Raising a lower bound with cutting planes, one fixed square at a time: 7 electrons in 5 orbitals of the radical cation of 2-azetidinone with its C4–N bond stretched to 1.60 Å

C₃H₅NO⁺, the radical cation of 2-azetidinone (SMILES O=C1CCN1, with its heavy atoms numbered from the left), with its C4–N bond stretched from 1.44 to 1.60 Å. Bond lengths in Å: C2–N 1.33. We keep 7 electrons in 5 localized ROHF/6-31G orbitals of the doublet, and freeze the other 30. Filled in the mean field: 1 = sp(O), 2 = π(C2–N), 3 = σ(C4–N). Half filled: 4 = p(O). Empty: 5 = σ*(C4–N).

Let a_p and b_p remove an up and a down electron from orbital p, and E_pq = a_p†a_q + b_p†b_q. Then H = Σ h_pq E_pq + ½ Σ (pq|rs) (E_pq E_rs − δ_qr E_ps) is defined by these rounded integrals, with h_pq = h_qp and (pq|rs) = (qp|rs) = (rs|pq). Any others are set to zero. That can drop small repulsion integrals. With that and the rounding, this H is only a model of the active space. Energies are in millihartree.
h11 = −3474, h22 = −2976, h33 = −3215, h44 = −3074, h55 = −2232, h13 = −11, h14 = 7, h15 = −2, h23 = 43, h24 = 24, h25 = −20, h34 = −13, h35 = 379, h45 = −17
(11|11) = 906, (11|22) = 219, (11|33) = 176, (11|44) = 689, (11|55) = 164, (22|22) = 581, (22|33) = 504, (22|44) = 258, (22|55) = 426, (33|33) = 695, (33|44) = 218, (33|55) = 602, (44|44) = 684, (44|55) = 203, (55|55) = 617
(12|12) = 2, (14|14) = 100, (23|23) = 39, (24|24) = 5, (25|25) = 17, (34|34) = 2, (35|35) = 160, (45|45) = 2
(11|12) = −2, (11|13) = −4, (11|14) = −2, (11|15) = 9, (11|23) = 3, (11|24) = −28, (11|25) = −2, (11|34) = −2, (11|35) = −19, (11|45) = 17, (22|13) = 3, (22|14) = −2, (22|15) = −3, (22|23) = −15, (22|24) = 17, (22|25) = 9, (22|34) = 6, (22|35) = −129, (33|12) = 2, (33|15) = −4, (33|23) = −9, (33|24) = 20, (33|25) = 10, (33|34) = 8, (33|35) = −82, (33|45) = −9, (44|15) = 4, (44|23) = 4, (44|24) = −26, (44|25) = −2, (44|35) = −24, (44|45) = 16, (55|12) = 2, (55|15) = −5, (55|23) = −7, (55|24) = 15, (55|25) = 8, (55|34) = 3, (55|35) = 11, (55|45) = −11
(12|14) = −5, (13|35) = −2, (14|15) = 3, (14|35) = 2, (23|24) = 2, (23|25) = −23, (23|34) = 3, (23|35) = 3, (24|35) = −7, (25|34) = −2, (25|35) = −2, (34|35) = −5, (35|45) = −2

E₀ is the lowest energy of this finite-basis H for 7 electrons with total spin 1/2. ⟨H⟩ is linear in the moments γ_pq = ⟨E_pq⟩ and Γ(pq|rs) = ⟨E_pq E_rs⟩ − δ_qr γ_ps, the spin-free one- and two-electron reduced density matrices (RDMs). As H is real, we can take the state to be real, with γ_pq = γ_qp and Γ(pq|rs) = Γ(rs|pq) = Γ(qp|sr). Minimizing ⟨H⟩ over all values of the moments that meet a chosen set of necessary conditions is a semidefinite program, and gives a lower bound (the variational 2-RDM method, or bootstrap).

Our operators are the excitations E_pq, the triplet excitations M_pq = √6 b_p†a_q, the singlet pairs S_pq = b_q a_p + b_p a_q, the triplet pairs T_pq = √6 a_q a_p, the hole pairs S† and T†, and c_p = √2 a_p and c†. The square roots only clear fractions. Averaging a state over all directions of its spin leaves γ and Γ unchanged, so we always do so, for trial states too. Then γ and Γ determine the averages of our operators' products. Normal ordering gives
⟨E_pq†E_rs⟩ = δ_pr γ_qs + Γ(qp|rs)
⟨M_pq†M_rs⟩ = 3δ_pr γ_qs − Γ(qp|rs) − 2Γ(qs|rp)
⟨S_pq†S_rs⟩ = Γ(pr|qs) + Γ(ps|qr)
For holes, add 2δ_pq w_rs + 2δ_rs w_pq − δ_ps w_rq − δ_rq w_ps to each Γ(pq|rs), where w = δ − γ.

The N-representability conditions that we impose are:
- Sum rules, two for the number of electrons and one for the total spin: Σ γ_pp = 7, Σ_r Γ(pq|rr) = 6γ_pq and Σ Γ(pq|qp) = −12.
- Box bounds: 0 ≤ γ_pp ≤ 2, 0 ≤ Γ(pp|qq) ≤ 4, and any other γ is within ±1 and Γ within ±2.
- ⟨A†A⟩ ≥ 0 for each single operator A above.
- The square O†O has ⟨O†O⟩ ≥ 0 for every real combination O of the operators in a chosen basis, so that their moment matrix ⟨A†B⟩ is positive semidefinite. It has a block for each type of operator, and the constant 1 counts as type E. Complete blocks give the P (S, T), Q (S†, T†) and G (E, M) conditions.

This H is small enough to diagonalize, so we do that first. To make a trial state, we take the main kets of the exact lowest state, and optimize and round their amplitudes. This trial state, which we don't normalize, gives an upper bound. In its kets, pq creates the singlet pair a_p†b_q† + a_q†b_p†, pp creates a_p†b_p†, and a lone p creates a_p†.
ψ = 500|11 22 33 4⟩ − 52|11 22 55 4⟩ + 6|11 22 35 4⟩ − 5|11 33 55 4⟩ − 3|11 22 44 5⟩ + 3|11 33 44 2⟩ − 2|11 35 44 2⟩ + |11 23 44 5⟩
Its energy is U ≈ −14501.855, and its correlation energy, counted from its first ket, is 16.9. The orbitals hold 2.00, 2.00, 1.98, 1.00 and 0.02 electrons. By the gap we mean U minus the lower bound, and by a gain or loss a rise or fall of the lower bound. We also solve with complete blocks beforehand, and use that bound and E₀ to judge our progress and decide when to stop.

We start with the operators that come nearest to annihilating ψ, those whose ⟨A†A⟩ in ψ is under 0.7 times its average over all states with this number and spin:
Block E: all but the constant, E11, E22, E33, E41, E42, E43, E51, E52, E53 and E54
Block M: all but M41, M42, M43, M44, M51, M52, M53 and M54
Block S: S15, S25, S35, S44, S45, S55
Block S†: all but S45† and S55†
Block T: T15, T25, T35, T45
Block T†: all but T45†
Block c: c5
Block c†: c1†, c2†, c3†
The bound is then −14931.

Instead of enlarging the basis, we now add cutting planes: single conditions ⟨O†O⟩ ≥ 0, in which O has up to 4 terms with fixed coefficients. The most violated cut on a few operators is the lowest eigenvector of their moment matrix at the minimizer. We also try 1 − θ times that matrix plus θ times the trial state's, which favours an O that nearly annihilates ψ. The eigenvectors are scaled and rounded to integers.

If the square averages to −v at the minimizer and to s in ψ, then moving the minimizer a fraction v/(v + s) of the way to ψ satisfies the cut. So its gain has the ceiling gap × v/(v + s). At each step we search all the operators, in the basis or not, for small sets that give a violated cut, and shortlist up to ten by cheap estimates that use ψ. We make their cuts for θ = 0, 0.5, 0.8 and 0.95, and discard any that the minimizer satisfies. We try the rest by solving again, and keep the best. Those that we show or work through are picked afterwards: the winner, and a random sample that favours cuts from the same set. Choices are made before rounding, and ties or very near ties are broken arbitrarily. Gains, losses and computed bounds follow from the rounded gaps, so a very small gain or loss shows as zero. Moments, matrix entries, weights and other diagnostics are each rounded from unrounded values, so they can disagree in the last digits, or show as zero when small. Numbers are computed in floating point unless they are called proved. Proved bounds are rounded outwards, and the windows between them come from the printed numbers, as do percentages. By the minimizer we mean the optimal moments, taken near their analytic centre if they aren't unique.

The dual solution is a certificate: it writes ⟨H⟩ as the bound plus nonnegative terms, such as weighted squares. A term's slack is its value in ψ, so the slacks add up to the gap and show where the bound, or ψ, falls short. In a tight certificate, an operator's square can therefore have a large weight only if the operator nearly annihilates ψ. A certificate's split into squares isn't unique, so squares that we quote in different places can come from different splits.

Step 1. The gap is 429. We try 18 cuts, and show 6.
The minimizer has Γ(35|35) = −2 (−0.21 in ψ; coefficient 160 in ⟨H⟩, counting every term with this moment). For A = S33† and B = S55†,
⟨A†A⟩ = 4 − 4γ33 + 2Γ(33|33) = 0
⟨A†B⟩ = 2Γ(35|35) = −4, ⟨B†B⟩ = 4 − 4γ55 + 2Γ(55|55) = 4.00
In ψ, these entries are 0.043; −0.41, 3.96.
θ | O | ⟨O†O⟩ | in ψ | ceiling | gain
0 | 2A + B | −12 | 2.5 | 355 | 240
0.8 | 3A + B | −20 | 1.9 | 392 | 266
0.95 | 6A + B | −44 | 0.6 | 423 | 293
0 | 2 E35 + E53 | −6.0 | 1.2 | 358 | 240
0.8 | 3 M35 − M53 | −30 | 2.8 | 392 | 266
0.5 | 2 S45† + S11† − S23† − S33† | −44 | 3.9 | 394 | 36
We keep the square of 6 S33† + S55†. To see why S33† and S55† go together, note that S33†|11 22 55 4⟩ = S55†|11 22 33 4⟩. These kets have amplitudes −52 and 500 in ψ, so they cancel in S33† + 0.1 S55†. Its square averages to 0.00021 in ψ, against 0.043 for S33† alone.

Step 2. The gap is 135.8. We try 29 cuts, and show 7.
The minimizer has Γ(14|15) = −2 (0.00 in ψ; coefficient 6 in ⟨H⟩) and Γ(34|35) = 2 (0.01 in ψ; coefficient −10 in ⟨H⟩). For A = S45†, B = S11†, C = S23† and D = S33†,
⟨A†A⟩ = 2 − γ44 − γ55 + Γ(44|55) + Γ(45|54) = 1
⟨A†B⟩ = 2Γ(14|15) = −4, ⟨B†B⟩ = 4 − 4γ11 + 2Γ(11|11) = 0
⟨A†C⟩ = Γ(24|35) + Γ(25|34) = 4, ⟨B†C⟩ = 2Γ(12|13) = 0, ⟨C†C⟩ = 2 − γ22 − γ33 + Γ(22|33) + Γ(23|32) = 0
⟨A†D⟩ = 2Γ(34|35) = 4, ⟨B†D⟩ = 2Γ(13|13) = 0, ⟨C†D⟩ = −2γ23 + 2Γ(23|33) = 0, ⟨D†D⟩ = 4 − 4γ33 + 2Γ(33|33) = 0.00
In ψ, these entries are 0.99; 0, 0; 0.01, 0, 0.00; 0.01, 0, 0.00, 0.04.
θ | O | ⟨O†O⟩ | in ψ | ceiling | gain
0 | 2A + B − C − D | −44 | 3.9 | 125 | 36.0
0.8 | B − C − D + A | −23 | 1.0 | 130 | 38.0
0.95 | 2B − 2C − D + A | −39 | 1.0 | 132 | 31.0
0 | M25 + M43 | −9.0 | 2.9 | 103 | 19.5
0.95 | 7 S45 − S23 | −54 | 2.4 | 130 | 15.4
0.95 | 2 S11† − 2 S23† + S45† | −31 | 1.0 | 132 | 23.2
0.95 | 4 S23† − S45† | −31 | 0.9 | 132 | 15.5
We keep the square of S11† − S23† − S33† + S45†. Since S33† puts an electron into the nearly full σ(C4–N), it nearly annihilates ψ, and its square averages to only 0.043 there.

Step 3. The gap is 97.8. We try 25 cuts, and show 5.
Slack in each block or other part of the certificate, leaving out any that rounds to zero: box bounds 86, E 2, M 1, S 2, cuts 6, T† 1.
The minimizer has Γ(25|25) = −2 (−0.02 in ψ; coefficient 17 in ⟨H⟩). For A = S22† and B = S55†,
⟨A†A⟩ = 4 − 4γ22 + 2Γ(22|22) = 0
⟨A†B⟩ = 2Γ(25|25) = −4, ⟨B†B⟩ = 4 − 4γ55 + 2Γ(55|55) = 4.00
In ψ, these entries are 0.0004; −0.04, 3.96.
θ | O | ⟨O†O⟩ | in ψ | ceiling | gain
0 | 2A + B | −12 | 3.8 | 74 | 25.5
0.8 | 4A + B | −28 | 3.6 | 87 | 29.7
0.95 | 13A + B | −100 | 3.0 | 95 | 32.7
0.8 | 3 M35 + M43 + M54 | −66 | 6.4 | 89 | 11.1
0 | 2 S55 + S22 − S34 | −27 | 5.0 | 83 | 13.5
We keep the square of 13 S22† + S55†. Since S22† puts an electron into the nearly full π(C2–N), it nearly annihilates ψ, and its square averages to only 0.0004 there.

Step 4. The gap is 65.1. We try 23 cuts, and show 7.
Terms with most slack, taking at most one from each block: 10(2 − Γ(24|35)) has 20; 4.0(2 + Γ(14|35)) has 8; 4.0(2 − Γ(25|35)) has 8.
The minimizer has Γ(24|35) = 2 (0.01 in ψ; coefficient −14 in ⟨H⟩). For A = E24 and B = E53,
⟨A†A⟩ = γ44 + Γ(24|42) = 0
⟨A†B⟩ = Γ(24|35) = 2, ⟨B†B⟩ = γ33 + Γ(35|53) = 2.00
In ψ, these entries are 0.00; 0.01, 1.98.
θ | O | ⟨O†O⟩ | in ψ | ceiling | gain
0 | 2A − B | −6.0 | 1.9 | 49 | 15.0
0.8 | 4A − B | −14 | 1.9 | 57 | 17.5
0.95 | 14A − B | −54 | 1.7 | 63 | 19.3
0.95 | 7 E35 + E41 − E43 − E54 | −81 | 4.0 | 62 | 19.6
0 | E35 − E42 | −3.0 | 1.0 | 49 | 15.0
0.5 | 2 S55 − S23 − S34 | −29 | 3.1 | 59 | 14.5
0 | S34 − S55 | −7.0 | 1.0 | 57 | 7.0
We keep the square of 7 E35 + E41 − E43 − E54.

Step 5. The gap is 45.5. We try 28 cuts, and show 5.
Slack by part: box bounds 31.9, E 2.1, cuts 7.4, M 0.7, S 2.5, S† 0.3, T† 0.6.
The minimizer has Γ(24|35) = 2 (0.01 in ψ; coefficient −14 in ⟨H⟩). For A = E35 and B = E42,
⟨A†A⟩ = γ55 + Γ(35|53) = 0.00
⟨A†B⟩ = Γ(24|35) = 2, ⟨B†B⟩ = γ22 + Γ(24|42) = 1
In ψ, these entries are 0.022; 0.01, 1.00.
θ | O | ⟨O†O⟩ | in ψ | ceiling | gain
0 | A − B | −3.0 | 1.0 | 34 | 16.5
0.5 | 2A − B | −7.0 | 1.0 | 40 | 19.3
0.95 | 6A − B | −23 | 1.7 | 42 | 21.1
0.5 | 2 E35 − E42 − E52 | −13 | 3.0 | 37 | 13.0
0.8 | 2 S45 + 2 S55 − S23 | −30 | 2.2 | 42 | 11.0
We keep the square of 6 E35 − E42.

Step 6. The gap is 24.41. We try 24 cuts, and show 6.
Slack by part: box bounds 10.0, E 2.0, cuts 8.9, M 0.6, S 2.2, S† 0.3, T† 0.4.
The minimizer has Γ(25|35) = 2 (0.00 in ψ; coefficient −4 in ⟨H⟩). For A = S23 and B = S55,
⟨A†A⟩ = Γ(22|33) + Γ(23|32) = 2.00
⟨A†B⟩ = 2Γ(25|35) = 4, ⟨B†B⟩ = 2Γ(55|55) = 0
In ψ, these entries are 1.98; 0, 0.043.
θ | O | ⟨O†O⟩ | in ψ | ceiling | gain
0 | A − B | −6.0 | 2.0 | 18.3 | 6.00
0.5 | 2B − A | −14 | 2.2 | 21.1 | 7.00
0.95 | 7B − A | −54 | 4.1 | 22.7 | 7.72
0.8 | 4 E25 − E43 − E53 | −29 | 3.0 | 22.1 | 3.62
0.8 | 4 E25 − E53 | −14 | 2.0 | 21.4 | 7.00
0.8 | 4 M35 + M42 + M52 | −72 | 10 | 21.4 | 5.27
We keep the square of 7 S55 − S23.

Step 7. The gap is 16.69. We try 17 cuts, and show 6.
Slack by part: box bounds 2.0, E 1.9, cuts 9.5, M 0.6, S 2.0, S† 0.3, T† 0.4.
Terms with most slack: the square of S33† + 0.17 S55† with weight 240 has 3.8; 1.0(2 − Γ(25|34)) has 2.0.
The minimizer has Γ(25|34) = 2 (0.00 in ψ; coefficient −4 in ⟨H⟩). For A = S23† and B = S45†,
⟨A†A⟩ = 2 − γ22 − γ33 + Γ(22|33) + Γ(23|32) = 0
⟨A†B⟩ = Γ(24|35) + Γ(25|34) = 2.08, ⟨B†B⟩ = 2 − γ44 − γ55 + Γ(44|55) + Γ(45|54) = 1.00
In ψ, these entries are 0.00; 0.01, 0.99.
θ | O | ⟨O†O⟩ | in ψ | ceiling | gain
0 | A − B | −3.2 | 1.0 | 12.7 | 1.58
0.5 | 2A − B | −7.3 | 1.0 | 14.7 | 1.83
0.95 | 7A − B | −28 | 0.9 | 16.2 | 2.01
0.95 | 8 E25 − E43 | −31 | 1.0 | 16.2 | 1.93
0.5 | 2 M35 + M42 | −13 | 3.2 | 13.4 | 1.66
0.95 | 12 S45 − S23 | −48 | 3.4 | 15.6 | 1.99
We keep the square of 7 S23† − S45†.

Step 8. The gap is 14.68. We try 10 cuts, and show 4.
The minimizer has γ55 = 0.000 (0.022 in ψ). For A = E35 and B = E53,
⟨A†A⟩ = γ55 + Γ(35|53) = 0.000
⟨A†B⟩ = Γ(35|35) = −0.167, ⟨B†B⟩ = γ33 + Γ(35|53) = 2.00
In ψ, these entries are 0.0221; −0.206, 1.98.
θ | O | ⟨O†O⟩ | in ψ | ceiling | gain
0 | 10A + B | −1.3 | 0.07 | 13.9 | 4.48
0.95 | 10 M35 − M53 | −4.0 | 0.02 | 14.6 | 7.05
0.8 | 38 S55 + 4 S33 − S23 | −46 | 2.6 | 13.9 | 1.21
0.95 | 10 S33† + S55† | −2.7 | 0.02 | 14.6 | 5.41
We keep the square of 10 M35 − M53. Note that M35|11 22 55 4⟩ = −M53|11 22 33 4⟩. These kets have amplitudes −52 and 500 in ψ, so they cancel in M35 − 0.1 M53. Its square averages to 0.00022 in ψ, against 0.064 for M35 alone.

Step 9. The gap is 7.63. We try 35 cuts, and show 6.
Slack by part: E 0.3, cuts 6.9, M 0.1, S 0.1, S† 0.1, T† 0.1.
The minimizer has γ45 = −0.16 (0.00 in ψ; coefficient −34 in ⟨H⟩) and Γ(25|35) = 0.17 (0.00 in ψ; coefficient −4 in ⟨H⟩). For A = E24, B = E25, C = E35 and D = E53,
⟨A†A⟩ = γ44 + Γ(24|42) = 0.002
⟨A†B⟩ = γ45 + Γ(24|52) = 0.000, ⟨B†B⟩ = γ55 + Γ(25|52) = 0.001
⟨A†C⟩ = Γ(24|53) = 0.0023, ⟨B†C⟩ = Γ(25|53) = 0.0015, ⟨C†C⟩ = γ55 + Γ(35|53) = 0.033
⟨A†D⟩ = Γ(24|35) = 0.182, ⟨B†D⟩ = Γ(25|35) = 0.175, ⟨C†D⟩ = Γ(35|35) = −0.26, ⟨D†D⟩ = γ33 + Γ(35|53) = 1.97
In ψ, these entries are 0.0002; 0, 0.0002; −0.0012, 0, 0.022; 0.01, 0, −0.2057, 1.98.
θ | O | ⟨O†O⟩ | in ψ | ceiling | gain
0 | 3A + 3B − 3C − D | −1.5 | 0.91 | 4.7 | 0.96
0.5 | 5A − 5C + 4B − D | −3.1 | 0.44 | 6.7 | 1.47
0.8 | 6C − 5A − 5B + D | −3.7 | 0.29 | 7.1 | 1.38
0.95 | 8C − 7A − 7B + D | −5.4 | 0.11 | 7.5 | 1.35
0.95 | 11 E24 − 8 E35 − E53 | −4.3 | 0.11 | 7.4 | 1.02
0.8 | 9 S33† + S55† | −0.21 | 0.028 | 6.7 | 0.39
We keep the square of 5 E24 − 5 E35 + 4 E25 − E53. Note that E35|11 22 55 4⟩ = E53|11 22 33 4⟩. These kets have amplitudes −52 and 500 in ψ, so they cancel in E35 + 0.1 E53. Its square averages to 0.00074 in ψ, against 0.022 for E35 alone.

Step 10. The gap is 6.16. We try 22 cuts, and show 8.
Terms with most slack: the square of S11† − S23† − S33† + S45† with weight 1.5 has 1.5; the square of E35 + 0.14 E41 − 0.14 E43 − 0.14 E54 with weight 14 has 1.1.
The minimizer has Γ(35|35) = −0.26 (−0.21 in ψ; coefficient 160 in ⟨H⟩) and Γ(33|33) = 1.967 (1.978 in ψ). For A = S33† and B = S55†,
⟨A†A⟩ = 4 − 4γ33 + 2Γ(33|33) = 0.06485
⟨A†B⟩ = 2Γ(35|35) = −0.5203, ⟨B†B⟩ = 4 − 4γ55 + 2Γ(55|55) = 3.909
In ψ, these entries are 0.042922; −0.41134, 3.9553.
θ | O | ⟨O†O⟩ | in ψ | ceiling | gain
0 | 8A + B | −0.27 | 0.12 | 4.3 | 0.53
0.5 | 17A + 2B | −1.0 | 0.25 | 4.9 | 0.58
0.8 | 9A + B | −0.20 | 0.028 | 5.4 | 0.35
0.95 | 19A + 2B | −0.50 | 0.054 | 5.6 | 0.14
0.8 | 36 E24 − E53 | −6.0 | 1.5 | 4.9 | 0.16
0.8 | 18 E35 + 2 E53 − E42 | −5.8 | 0.91 | 5.3 | 0.81
0.5 | 6 M35 + 5 M25 + M43 − M53 | −11 | 3.4 | 4.7 | 0.00
0.5 | 17 M35 − 2 M53 | −1.4 | 0.35 | 4.9 | 0.44
We keep the square of 18 E35 + 2 E53 − E42.

Step 11. The gap is 5.35. We try 23 cuts, and show 7.
Slack by part: E 0.3, cuts 4.6, M 0.1, S 0.1, S† 0.2, T† 0.1.
The minimizer has Γ(35|35) = −0.26 (−0.21 in ψ; coefficient 160 in ⟨H⟩) and Γ(33|55) = 0.007 (0.001 in ψ). For A = M35 and B = M53,
⟨A†A⟩ = 3γ55 − 2Γ(33|55) − Γ(35|53) = 0.0969
⟨A†B⟩ = −3Γ(35|35) = 0.779, ⟨B†B⟩ = 3γ33 − 2Γ(33|55) − Γ(35|53) = 5.89
In ψ, these entries are 0.064287; 0.61701, 5.933.
θ | O | ⟨O†O⟩ | in ψ | ceiling | gain
0 | 8A − B | −0.37 | 0.18 | 3.6 | 0.21
0.5 | 17A − 2B | −1.4 | 0.35 | 4.3 | 0.26
0.8 | 9A − B | −0.28 | 0.034 | 4.8 | 0.30
0.95 | 19A − 2B | −0.66 | 0.047 | 5.0 | 0.34
0.95 | 8 E44 − 4 E33 − 4 E55 + E45 | −0.29 | 0.013 | 5.1 | 0.21
0.8 | 9 S55 + S33 | −1.2 | 0.05 | 5.1 | 0.21
0.8 | 9 S33† + S55† | −0.21 | 0.028 | 4.7 | 0.46
We keep the square of 9 S33† + S55†.

Steps 12 to 17, showing only what we keep:
step | gap | θ | O | ⟨O†O⟩ | in ψ | ceiling | gain
12 | 4.89 | 0 | 21 S22† + S55† | −2.3 | 2.5 | 2.34 | 0.45
13 | 4.44 | 0.95 | 19 S55 + 2 S33 | −8.3 | 0.15 | 4.4 | 0.21
14 | 4.23 | 0.5 | 40 M25 − M52 | −4.7 | 2.3 | 2.84 | 0.16
15 | 4.07 | 0.8 | 36 T35† − T45† | −18 | 3.1 | 3.5 | 0.07
16 | 4.00 | 0.8 | 16 S44† − S45† | −6.2 | 1.0 | 3.4 | 0.10
17 | 3.90 | 0.8 | 40 T25† − 21 T23† − T45† | −8.3 | 2.3 | 3.1 | 0.06

With 17 cuts, the bound is −14505.70 and the gap is 3.84. We stop here to keep the program small. These are the cuts' weights in the final certificate, and what each is now worth:
step | gain when added | weight now | loss if removed now
1 | 293 | 0 | 0.00
2 | 38.0 | 1.5 | 22.67
3 | 32.7 | 0 | 0.00
4 | 19.6 | 0.29 | 22.85
5 | 21.1 | 0 | 0.00
6 | 7.72 | 0 | 0.00
7 | 2.01 | 0.047 | 0.25
8 | 7.05 | 0.67 | 0.30
9 | 1.47 | 0.50 | 0.57
10 | 0.81 | 0.16 | 0.68
11 | 0.46 | 1.6 | 0.61
12 | 0.45 | 0.063 | 0.12
13 | 0.21 | 0.31 | 0.39
14 | 0.16 | 0.049 | 0.20
15 | 0.07 | 0.0091 | 0.20
16 | 0.10 | 0.029 | 0.15
17 | 0.06 | 0.0080 | 0.06
Putting the cuts' terms into the basis instead (12 more operators), so that the solver can choose the coefficients, leaves a gap of 0.158.

For comparison, we can always take the most violated cut that we find, with θ = 0. To offset the factors √6, we divide the violations in blocks M, T and T† by 3 before comparing them. That gives these cuts and gaps: 2 S45† + S11† − S23† − S33† → 393; 2 S55 + S22 − S23 − S34 → 373; S11† + S33† − S45† → 365; S22† + S33† + S55† → 326; 2 S55 + S33 − S34 → 321; 2 S55 − S23 + S33 + S34 → 270.9; 2 S55 + S23 + S33 → 139.6; 2 E35 + E41 − E42 → 125.6; 2 E35 − E41 − E42 → 116.6; 3 S33† − S45† + S55† → 116.3. After as many cuts, the search above had 5.35.

Completing every block, which gives all of P, Q and G, would leave a gap of 0.078. Adding the T1 and T2 conditions as well, ⟨O†O + OO†⟩ ≥ 0 for every cubic O, would leave 0.031.

The sum-of-squares certificate for the conditions that we chose, rounded to rational numbers and verified in exact arithmetic, proves E₀ ≥ −14505.70.

With the trial state, we have proved −14505.70 ≤ E₀ ≤ −14501.85, a window of 3.85, or 23% of ψ's correlation energy. Our earlier diagonalization gave E₀ ≈ −14501.89, so the lower bound is off by 3.81 and the upper by 0.04.